Three protons and four neutrons in the 0f7/2 shell with a schematic force: bounds on the lowest I = 1/2, T = 1/2 level

Three protons and four neutrons occupy one j = 7/2 orbit, a finite basis of 16 states. In MeV,
H = −n₀ + n₁ + 2 n₂ − 3 n₃ − n₄ − 2 n₅ + 2 n₆ − 3 n₇,
where n_J counts the pairs of angular momentum J = 0, …, 7 (isospin 1 for even J, 0 for odd). Bound E, the lowest of the seven levels with total spin I = 1/2 and isospin T = 1/2.

Bounds are rounded outwards (lower ones down, upper ones up), and the certificate's collected terms down. Gaps and percentages come from the printed numbers.

⟨H⟩ depends only on the mean n_J ≥ 0, so minimizing it under any conditions that every state obeys bounds E from below. There are 7·6/2 = 21 pairs, so E ≥ 21·(−3) = −63. Written as a sum over pairs, T² fixes Y = n₀ + n₂ + n₄ + n₆ at T(T + 1)/2 + 3·7·5/8 = 27/2. Likewise I² fixes X = 2 n₁ + 6 n₂ + 12 n₃ + 20 n₄ + 30 n₅ + 42 n₆ + 56 n₇ at I(I + 1) + 7·5·j(j + 1) = 3/4 + 2205/4 = 552. These sum rules give −36.00, at n₃ = 69/22, n₄ = 27/2 and n₇ = 48/11.

The square of the rank-k multipole operator (k = 2, …, 7) can't be negative. Recoupled into pairs, it is G_k = 7 + 2 Σ R_k(J) n_J ≥ 0, with R_k(J) = −8(−1)^J{7/2 7/2 J; 7/2 7/2 k} (a 6j symbol). The isovector one (k ≥ 1) is G′_k = 21 + 2 (Σ_(J even) − 3 Σ_(J odd)) R_k(J) n_J ≥ 0. The SO(5) quasi-spin Casimir gives n₀ = [(7 − v)(15 − v)/4 + t(t + 1) − 3/4]/8 at seniority v and reduced isospin t. State counting allows (v, t) = (3, 1/2), (5, 3/2), (5, 1/2) and (7, 1/2), with n₀ = 3/2, 1, 5/8 and 0, so n₀ ≤ 3/2.

Of these 14 inequalities the minimum violates two. Each step imposes the violated one that raises the bound most. Bounds come from the unrounded minima.
1. G₅ = 7 − (6006 n₀ + 286 n₁ − 3146 n₂ + 78 n₃ + 2678 n₄ − 2178 n₅ + 742 n₆ − 98 n₇)/3003 is −4.98 there. Imposing G₅ ≥ 0 gives E ≥ −28.94, at n₂ ≈ 0.7136, n₄ ≈ 12.786, n₅ ≈ 4.923 and n₇ ≈ 2.577. In its place, G′₂ (which was −1.1) would give no gain.
2. G₆ = 7 + (858 n₀ − 286 n₁ − 286 n₂ + 442 n₃ − 286 n₄ + 106 n₅ − 22 n₆ + 2 n₇)/429 is −0.771 there. Imposing G₆ ≥ 0 gives E ≥ −28.58, at n₂ ≈ 1.90, n₃ ≈ 1.50, n₄ ≈ 11.60, n₅ ≈ 1.74 and n₇ = 234/55. In its place, G₂ (which was −3.6) would give −28.75, G′₁ (which was −0.11) would give −28.92 and G′₅ (which was −0.62) would give −28.92.
3. G′₁ = 21 − (126 n₀ − 354 n₁ + 102 n₂ − 234 n₃ + 46 n₄ − 18 n₅ − 42 n₆ + 294 n₇)/63 is −4.3 there. Imposing G′₁ ≥ 0 gives E ≥ −28.10, at n₂ ≈ 1.188, n₃ ≈ 0.9256, n₄ ≈ 11.990, n₅ ≈ 3.373, n₆ ≈ 0.3215 and n₇ ≈ 3.201.
4. G₂ = 7 + (210 n₀ + 170 n₁ + 98 n₂ + 10 n₃ − 70 n₄ − 110 n₅ − 70 n₆ + 98 n₇)/105 is −0.557 there. Imposing G₂ ≥ 0 gives E ≥ −27.96, at n₂ ≈ 1.275, n₃ ≈ 1.092, n₄ ≈ 11.848, n₅ ≈ 3.092, n₆ ≈ 0.3769 and n₇ ≈ 3.316.
Now all 14 hold, and G₆ is no longer tight. For a certificate, subtract the conditions with rounded multipliers, collect terms, and give all 21 pairs the lowest coefficient:
H ≥ H − 1.911 G₅ − 0.3462 G′₁ − 0.2622 G₂ − 4.925 (Y − 27/2) − 0.05839 (X − 552)
≥ 76.2361 − 1.9350 n₀ − 1.3047 n₁ − 4.9616 n₂ − 4.9620 n₃ − 4.9611 n₄ − 4.9620 n₅ − 4.9612 n₆ − 4.9614 n₇
≥ 76.2361 − 21·4.9620 ≥ −27.97. The unrounded certificate, which isn't printed, proves the stronger −27.96.
Leaving out one group at a time, the linear program falls to −35.92 without the odd-rank G_k, to −28.80 without the even-rank G_k and to −28.58 without the G′_k, and can spare seniority.

Trial states in this sector bound E from above. One of greatest G₂, with n_J ≈ 0.80, 0.95, 4.43, 1.88, 3.27, 1.40, 5.00, 3.28, gives E ≤ −2.52. The best I = 1/2, T = 1/2 vector in 313 determinants (0.1 s), with n_J ≈ 0.01, 0.36, 2.80, 1.99, 7.70, 2.22, 2.99, 2.94, gives E ≤ −14.97. The best vector's excess of 13.00 MeV over −27.97 comes from the certificate's terms (multiplier times value in the unrounded state), led by 1.911·3.92 for G₅ (58%), 0.3462·9.17 for G′₁ (24%), 3.6573·0.361 for n₁ (10%) and 0.2622·3.68 for G₂ (7%). The other 1% is rounding and smaller terms.

For O of the form a†a†a† (T1) or a†a†a (T2), the three-body terms of O†O + OO† ≥ 0 cancel, which leaves 37 matrix conditions on the n_J, of size ≤ 8. Step 4 violates 15, above all T2 at rank 11/2 and isospin 1/2. That one implies −64 n₀ + 47 n₁ + 123 n₂ + 30 n₃ − 54 n₄ + 27 n₅ + 3 n₆ + 41 n₇ ≥ 0, where step 4 has −230, and this cut alone gives −26.30. With all 37, a minimum (uncertified) has n_J ≈ 0.00, 0.03, 2.31, 1.95, 9.29, 2.31, 1.90, 3.21.
conditions | E ≥ | gap | time
sum rules | −36.00 | 215% | <1 ms
linear program | −27.96 | 133% | 2 ms
+ T1 | −26.60 | 119% | 30 ms
+ T2 | −20.98 | 61% | 80 ms
Gaps to the upper bound are shares of the 9.80 MeV of binding below −5.17, the mean energy of all T = 1/2 states. So −20.98 ≤ E ≤ −14.97 MeV, with the lower bound from the T2 row, whose own certificate isn't printed.

Adding ⟨H⟩ ≤ −14.97 and extremizing each n_J encloses its mean in the true lowest state.
J | linear program | + T1, T2
0 | 0.00 to 1.50 | 0.00 to 1.50
1 | 0.00 to 2.02 | 0.00 to 1.13
2 | 0.32 to 4.55 | 1.63 to 3.79
3 | 0.00 to 5.59 | 0.40 to 3.45
4 | 4.99 to 11.88 | 5.65 to 9.44
5 | 0.00 to 5.93 | 0.45 to 4.15
6 | 0.36 to 6.23 | 1.74 to 4.41
7 | 0.95 to 4.88 | 2.14 to 3.98
An average state of this isospin has n₄ = 243/56, so the lowest one has at least 1.3 times as many J = 4 pairs.